A ring of 18 squares around 1/6 of a flux quantum

· A B C · ·
D E ○ F G ·
H ○ ○ ○ I ·
J K ○ L M N
O P Q R · ·

A flux f = 1/6 threads the hole ○, and the lettered unit squares are field-free, with Neumann walls. Bound the lowest eigenvalue λ₁ of the continuum magnetic Laplacian.

Bounds, including those on the difference between two levels, are rounded outwards (lower ones down, upper ones up). Gaps and that difference come from the printed bounds.

For an upper bound, let ψ have constant modulus, and let its phase change only across the strips from the hole to the outside: B, H, I and Q of length 1; AE, CF, DE, FG, JK, KP and LR of length 2; LMN of length 3. They cross at right angles in E, F, K and L, and add like resistors, to Σ1/length = 47/6, so λ₁ ≤ (π/3)²/(18×47/6) ≤ 0.00778.

From below, split ψ into its means on the squares and a remainder, which costs at least π². That gives 1/λ₁ ≤ 1/a + 1/π², where a is the lowest level of the squares' graph Laplacian, with the phase π/3 on PQ. Less 0.00405, that matrix has these Gaussian pivots:

square | neighbours | diagonal | pivot
A | B E | 1.99595 | 1.996
B | A C | 1.99595 | 1.495
C | B F | 1.99595 | 1.327
D | E H | 1.99595 | 1.996
E | A D | 1.99595 | 0.741
F | C G | 1.99595 | 1.156
G | F I | 1.99595 | 1.131
H | D J | 1.99595 | 1.112
I | G M | 1.99595 | 1.097
J | H K O | 2.99595 | 2.084
K | J P | 1.99595 | 1.516
L | M R | 1.99595 | 1.996
M | I L N | 2.99595 | 1.576
N | M | 0.99595 | 0.361
O | J P | 1.99595 | 1.356
P | K O Q | 2.99595 | 1.049
Q | P R | 1.99595 | 1.042
R | L Q | 1.99595 | 8.3×10⁻⁵

All 18 are positive, so a > 0.00405 and λ₁ ≥ 0.00404. On Crouzeix–Raviart triangles of diameter h:

h | edges | Liu's bound | linear Ritz | gap/Ritz | time
1 | 125 | 0.00487 | 0.00658 | 26% | 20 ms
1/2 | 466 | 0.00523 | 0.00592 | 12% | 40 ms
1/4 | 1796 | 0.00540 | 0.00568 | 4.9% | 60 ms
1/8 | 7048 | 0.00547 | 0.00559 | 2.1% | 0.2 s

Given Liu's bound on a higher level, Lehmann–Goerisch with quartic elements encloses two.

f | graph bound | given | λ₁ | λ₂ | strips' bound
1/10 | 0.00145 | λ₃ ≥ 0.228 | 0.001992 to 0.001993 | 0.1557 to 0.1559 | π²/3525 ≤ 0.00280
1/6 | 0.00404 | λ₃ ≥ 0.253 | 0.005530 to 0.005531 | 0.1349 to 0.1351 | π²/1269 ≤ 0.00778
1/5 | 0.00582 | λ₃ ≥ 0.266 | 0.007959 to 0.007960 | 0.1248 to 0.1250 | 4π²/3525 ≤ 0.0112
3/10 | 0.0129 | λ₃ ≥ 0.304 | 0.01785 to 0.01786 | 0.09652 to 0.09653 | 3π²/1175 ≤ 0.0252
2/5 | 0.0229 | λ₃ ≥ 0.337 | 0.03153 to 0.03154 | 0.07161 to 0.07163 | 16π²/3525 ≤ 0.0448
9/20 | 0.0286 | λ₃ ≥ 0.348 | 0.03954 to 0.03955 | 0.06079 to 0.06080 | 27π²/4700 ≤ 0.0567
1/2 | 0.0324 | λ₃ ≥ 0.352 | 0.04564 to 0.04565 | 0.05375 to 0.05376 | π²/141 ≤ 0.0700

At f = 1/2 they avoid crossing by 0.00810 to 0.00812, and the lower quartic state has these probabilities, in percent and uncertified:

  · 0.7 0.1 0.4   ·   ·
3.3 1.8   ○ 1.3 2.7   ·
5.6   ○   ○   ○ 4.9   ·
8.3 9.1   ○ 8.5 7.3 7.4
9.5 9.8 9.9 9.4   ·   ·